Hydrogen in a hard sphere with a cubic field and a rhombic field

In atomic units and without spin, H = ½p² − 1/r − 0.01(x⁴ + y⁴ + z⁴ − 3x²y² − 3y²z² − 3z²x²) + 0.1(x² − y²) in the continuum ball r < 3, with ψ = 0 at its wall. Enclose E, the lowest level with L_z ≡ 0 mod 2, even parity in y and even parity in z. Levels are counted within that sector.

Bounds are rounded outwards (lower ones and floors down, upper ones up). Gaps come from the printed numbers.

Split off U = −0.01(x⁴ + y⁴ + z⁴ − 3x²y² − 3y²z² − 3z²x²) + 0.1(x² − y²), which is at least −0.81 − 0.9 = −1.71 in the ball. The rest separates, and local energies bound its first levels:
level | orbital (m) | at least | with U = −1.71
1 | 1s | −0.424 | −2.134
2 | 2s | 1.111 | −0.599
3 | 3d (0) | 1.292 | −0.418
4 | 3d (2) | 1.292 | −0.418
5 | 5g (0) | 3.237 | 1.527

Try f = (3 − r)Y(0, 0), where Y(ℓ, m) are normalized spherical harmonics with Condon–Shortley signs, taken real and going as cos mφ.
  (x⁴ + y⁴ + z⁴ − 3x²y² − 3y²z² − 3z²x²)Y(0, 0) = r⁴[(√35/21)Y(4, 4) + (1/3)Y(4, 0)], and ⟨r⁴⟩ = 135/14.
  (x² − y²)Y(0, 0) = r²[(2√15/15)Y(2, 2)], and ⟨r²⟩ = 18/7.
With ⟨½p²⟩ = 5/9 and ⟨1/r⟩ = 5/6, E ≤ 5/9 − 5/6 ≤ −0.277, and the variance is 0.3233. Temple's bound E ≥ ⟨H⟩ − variance/(ρ − ⟨H⟩) needs a floor ρ under level 2 but above ⟨H⟩, and −0.599 is too low.

To raise it, replace U by sU − 1.71(1 − s), so that every level rises with s. A floor ρ for one level then stays valid at larger s. There, each negative root of (H − ρ)v = μ(H − ρ)²v in a basis gives a floor ρ + 1/μ for one of the levels below (Lehmann). With 168 polynomials, and each s chosen beforehand from their Ritz values:
s | floor used | new floors, from level 1 | seconds, given the matrices
1 | 1.527 for level 5 | −0.433, 0.959, 1.189, 1.416 | 0.01
With ρ = 0.959 as the floor for level 2, the single function f gives about −0.2778 − 0.3233/1.237, so E ≥ −0.54. Four orthogonal functions, each normalized, do better:
function | row of H | row of H² | coefficient
(3 − r)Y(0, 0) | −0.278, 0.441, 0.160, 0 | 0.400, 0.524, 0.245, 0.180 | 20
(3 − r)(r − 3/2)Y(0, 0) | 0.441, 1.167, 0.170, 0.117 | 0.524, 3.165, 0.674, 1.028 | −2
r²(3 − r)Y(2, 2) | 0.160, 0.170, 1.432, 0.802 | 0.245, 0.674, 3.863, 9.542 | −3
r²(3 − r)(r − 21/10)Y(2, 2) | 0, 0.117, 0.802, 4.677 | 0.180, 1.028, 9.542, 43.033 | 1
That mixture has ⟨H⟩ ≈ −146.687/414 ≈ −0.354, ⟨H²⟩ ≈ 133.064/414 ≈ 0.321 and variance 0.196, so −0.51 ≤ E ≤ −0.35.

Lehmann's lower bound is Temple's for the best mixture. Here it and Ritz's upper bound use polynomials in r, x, y and z that vanish at the wall, and Δ ≈ 1.39 is the distance to level 2.
degree | functions | Lehmann from 0.959 | Ritz | gap/Δ | seconds, given the matrices
1 | 1 | −0.54 | −0.27 | 0.19 | 0.003
2 | 2 | −0.501 | −0.401 | 0.072 | 0.004
3 | 5 | −0.4367 | −0.4290 | 0.0055 | 0.004
4 | 8 | −0.4329 | −0.4314 | 0.0011 | 0.004
5 | 14 | −0.43245 | −0.43211 | 2.4e-4 | 0.004
7 | 30 | −0.4322389 | −0.4322341 | 3.5e-6 | 0.004
9 | 55 | −0.43223663 | −0.43223623 | 2.9e-7 | 0.006
The first floor, −0.599, is below E itself.

The best function has ⟨x⁴ + y⁴ + z⁴ − 3x²y² − 3y²z² − 3z²x²⟩ ≈ 0.142 (f has 0) and ⟨x² − y²⟩ ≈ −0.160 (f has 0), and its largest weights are 0.99499 on Y(0, 0), 0.00477 on Y(2, 2), 1.2e-4 on Y(4, 4), 8.4e-5 on Y(4, 0) and 3.1e-5 on Y(2, 0) (uncertified).

Scaling the applied fields:
factor | steps in s | level 2's floor before | after | lower | upper
0.1 | 1 | 0.940 | 1.093 | −0.42405 | −0.42404
0.3 | 1 | 0.598 | 1.096 | −0.42467 | −0.42466
0.7 | 1 | −0.086 | 1.030 | −0.42791 | −0.42790
1 | 1 | −0.599 | 0.959 | −0.43224 | −0.43223
1.3 | 3 | −1.112 | 0.784 | −0.43844 | −0.43843